Bounds on the magnetization curve of the spin-1 Heisenberg antiferromagnet on a 1/12-depleted triangular lattice, J = (1, 1/4, 1/2, 2/3)

Spins 1 sit on an infinite triangular lattice with 1/12 of its sites removed. Its 2D cell has eleven sites (A1 to A3, B1, B2, C1 to C6), and C4(1,−1) is C4 shifted by (1,−1) cells. Each cell's 30 bonds form four symmetry classes:
class 1, J₁ = 1: A1–C1, A1–C2, A1–C4(1,−1), A1–C5(0,−1), A2–C2, A2–C3, A2–C4, A2–C6(−1,0), A3–C1, A3–C3, A3–C5, A3–C6 (making a connected net)
class 2, J₂ = 1/4: C1–C4(1,−1), C1–C6, C2–C5(0,−1), C2–C6(−1,0), C3–C4, C3–C5 (making hexagons)
class 3, J₃ = 1/2: A1–B1, A1–B2(0,−1), A2–B1, A2–B2(−1,0), A3–B1, A3–B2 (making a connected net)
class 4, J₄ = 2/3: B1–C1, B1–C2, B1–C3, B2–C4(1,0), B2–C5, B2–C6 (making three-arm stars)
H = Σ J Sᵢ·Sⱼ − h Σ Sᶻᵢ counts each bond once, with ħ = 1. Bound the ground-state energy per site e at every h ≥ 0, and the field h* at which all spins become polarized.

Decimal bounds and ranges are rounded outwards (lower ends down, upper ends up), the cone's coefficient of sin²θ up and its highest h down. Gaps and the trial energy's size come from the rounded bounds.

Let c₁, c₂, c₃, c₄ be the mean of ⟨S·S⟩ over each class, and m that of ⟨Sᶻ⟩, which by site letter is m = (3/11)m(A) + (2/11)m(B) + (6/11)m(C). Then e = (12/11)c₁ + (3/22)c₂ + (3/11)c₃ + (4/11)c₄ − hm. A piece with total spin T has Tᶻ ≤ T, so any rising line under its levels, plotted against T, is an operator inequality in Tᶻ. Averaged over the piece's symmetry copies, it holds for these means in any state. S₁, S₂, … are a piece's spins as listed, and a sum of spins shares its letter with its quantum number.

The bond A1–C1 has levels −2, −1, 1 at T = 0, 1, 2, so c₁ ≥ max[−2, m(A) + m(C) − 2, 2m(A) + 2m(C) − 3].
The bond C1–C4(1,−1) likewise gives c₂ ≥ max[−2, 2m(C) − 2, 4m(C) − 3].
The bond A1–B1 likewise gives c₃ ≥ max[−2, m(A) + m(B) − 2, 2m(A) + 2m(B) − 3].
The bond B1–C1 likewise gives c₄ ≥ max[−2, m(B) + m(C) − 2, 2m(B) + 2m(C) − 3].
(a) On the 5-site piece {A1, C5(0,−1), B1, C1, C2}, K = S₄+S₅, L = S₃+K, M = S₂+L and T = S₁+M give 2S₁·M + S₃·K = T(T+1) − M(M+1) + (1/2)L(L+1) − (1/2)K(K+1) − 3. Its lowest level for each T is −7, −9, −9, −8, 0, 10 at T = 0, 1, 2, 3, 4, 5, and Tᶻ averages to m(A) + m(B) + 3m(C). So
  6c₁ + 2c₃ + 2c₄ ≥ max[−9, m(A) + m(B) + 3m(C) − 11, 8m(A) + 8m(B) + 24m(C) − 32, 10m(A) + 10m(B) + 30m(C) − 40].
(b) On the triangle {A1, C1, C4(1,−1)}, T = S₁+S₂+S₃ gives S₁·S₂ + S₁·S₃ + S₂·S₃ = (1/2)T(T+1) − 3. Its lowest level for each T is −3, −2, 0, 3 at T = 0, 1, 2, 3, and Tᶻ averages to m(A) + 2m(C). So
  2c₁ + c₂ ≥ max[−3, m(A) + 2m(C) − 3, 2m(A) + 4m(C) − 4, 3m(A) + 6m(C) − 6].
(c) The triangle {A3, B1, C1} has the levels of (b), and Tᶻ averages to m(A) + m(B) + m(C). So
  c₁ + c₃ + c₄ ≥ max[−3, m(A) + m(B) + m(C) − 3, 2m(A) + 2m(B) + 2m(C) − 4, 3m(A) + 3m(B) + 3m(C) − 6].

Minimizing e under these, with c₁ ≤ 1, c₂ ≤ 1, c₃ ≤ 1, c₄ ≤ 1, |m(A)| ≤ 1, |m(B)| ≤ 1 and |m(C)| ≤ 1, gives a broken line:
h | optimal c₁, c₂, c₃, c₄ | optimal m(A), m(B), m(C) | e ≥
0 to 3/5 | −7/6, −2/3, 1, −2 | 5/6, 5/12, −5/12 | −20/11 − (5/66)h
3/5 to 3/4 | −5/4, −1/2, 1, −7/4 | 3/4, 5/8, −3/8 | −79/44 − (5/44)h
3/4 to 9/10 | −3/2, 3/4, 1, −1 | 1/4, 3/4, 1/4 | −13/8 − (15/44)h
9/10 to 7/3 | −17/12, 5/6, 3/4, −1 | 1/6, 7/12, 5/12 | −35/22 − (25/66)h
7/3 to 14/5 | −3/2, 1, 1/2, −1/3 | 0, 5/6, 1/2 | −49/33 − (14/33)h
14/5 to 47/15 | −3/2, 1, 1/10, 1/5 | −1/5, 1, 3/5 | −7/5 − (5/11)h
47/15 to 5 | −4/3, 1, −2/3, 2/3 | −1/2, 1, 5/6 | −83/66 − (1/2)h
5 to 16/3 | −2/3, 1, 0, 2/3 | 1/6, 1, 5/6 | −23/66 − (15/22)h
16/3 to 6 | −1/2, 1, 0, 1/2 | 1/4, 7/8, 7/8 | −5/22 − (31/44)h
6 to 41/6 | −1/2, 1, 3/14, 5/7 | 2/7, 1, 6/7 | −1/11 − (8/11)h
41/6 to 173/24 | −1/3, 1, 2/9, 7/9 | 1/3, 1, 8/9 | 23/198 − (25/33)h
above 173/24 | 1, 1, 1, 1 | 1, 1, 1 | 41/22 − h
As e is concave in h, and its slope is at least −1, only the corners need proof, each by a positive combination of the inequalities. For example:
  h = 0: e = (1/11)c₄ + (3/11)(3c₁ + c₃ + c₄) + (3/22)(2c₁ + c₂) ≥ −2/11 − 27/22 − 9/22 = −20/11
  h = 47/15: e = (2/33)(−m(B)) + (7/55)(−c₂) + (1/11)(c₄ − 2m(B) − 2m(C)) + (4/55)(6c₁ + 2c₃ + 2c₄ − m(A) − m(B) − 3m(C)) + (29/110)(2c₁ + c₂ − 2m(A) − 4m(C)) + (7/55)(c₁ + c₃ + c₄ − 2m(A) − 2m(B) − 2m(C)) ≥ −2/33 − 7/55 − 3/11 − 4/5 − 58/55 − 28/55 = −466/165
  h = 173/24: e = (5/33)(−m(B)) + (17/88)(−c₂) + (1/11)(c₄ − 2m(B) − 2m(C)) + (7/88)(3c₁ + c₃ + c₄ − 5m(A) − 5m(B) − 15m(C)) + (29/88)(2c₁ + c₂ − 3m(A) − 6m(C)) + (17/88)(c₁ + c₃ + c₄ − 3m(A) − 3m(B) − 3m(C)) ≥ −5/33 − 17/88 − 3/11 − 35/22 − 87/44 − 51/44 = −1411/264

Trial states give upper bounds. In the cone state the spins have azimuth 0° at A1, 0° at A2, 0° at A3, 75° at B1, 285° at B2, 210° at C1, 210° at C2, 210° at C3, 150° at C4, 150° at C5, 150° at C6 in every cell, and one polar angle θ. So e ≤ −1.0631 sin²θ + (41/22) cos²θ − h cos θ, which is least at cos θ ≈ 0.1708 h, up to 1.
State 1 has A1 and A2 down and the rest up: c₁ = −1/3, c₂ = 1, c₃ = −1/3, c₄ = 1 and m = 7/11, so e ≤ 1/22 − (7/11)h.
State 2 has all spins up: c₁ = 1, c₂ = 1, c₃ = 1, c₄ = 1 and m = 1, so e ≤ 41/22 − h.

The pieces are added one at a time below. Gaps are relative to 1.063, the size of the trial energy at h = 0. The last column is what the inequalities allow once e is at most the trial energy, before that is rounded.
h | e ≥ from bonds | with (a) | with (b) | with (c) | e ≤ | gap | m over its saturated value
0 | −3.728 | −2.000 | −1.819 | −1.819 | −1.063 (cone) | 71% | ≤ 0.54
2 | −3.728 | −2.713 | −2.440 | −2.349 | −1.404 (cone) | 89% | ≤ 0.76
4 | −4.137 | −3.773 | −3.507 | −3.258 | −2.500 (state 1) | 71% | 0.19 to 0.89
6 | −5.228 | −4.932 | −4.682 | −4.455 | −4.136 (state 2) | 30% | 0.45 to 1.00

Above h = 173/24 the lower bound equals the polarized state's energy, so h* ≤ 173/24. The cone is lower than that state up to h = 5.853. Small tilts εu, with u = 7, 7, 7, −1, −1, −3, −3, −3, −3, −3, −3 on A1, A2, A3, B1, B2, C1, C2, C3, C4, C5, C6, do better. As Σ(uᵢ − uⱼ)² is 1200, 0, 384 and 24 by class, they change a cell's energy by ε²/2 times hΣSᵢuᵢ² − ΣJSᵢSⱼ(uᵢ − uⱼ)² = 203h − 1408, which is negative for h < 1408/203. So 6.935 ≤ h* ≤ 7.209.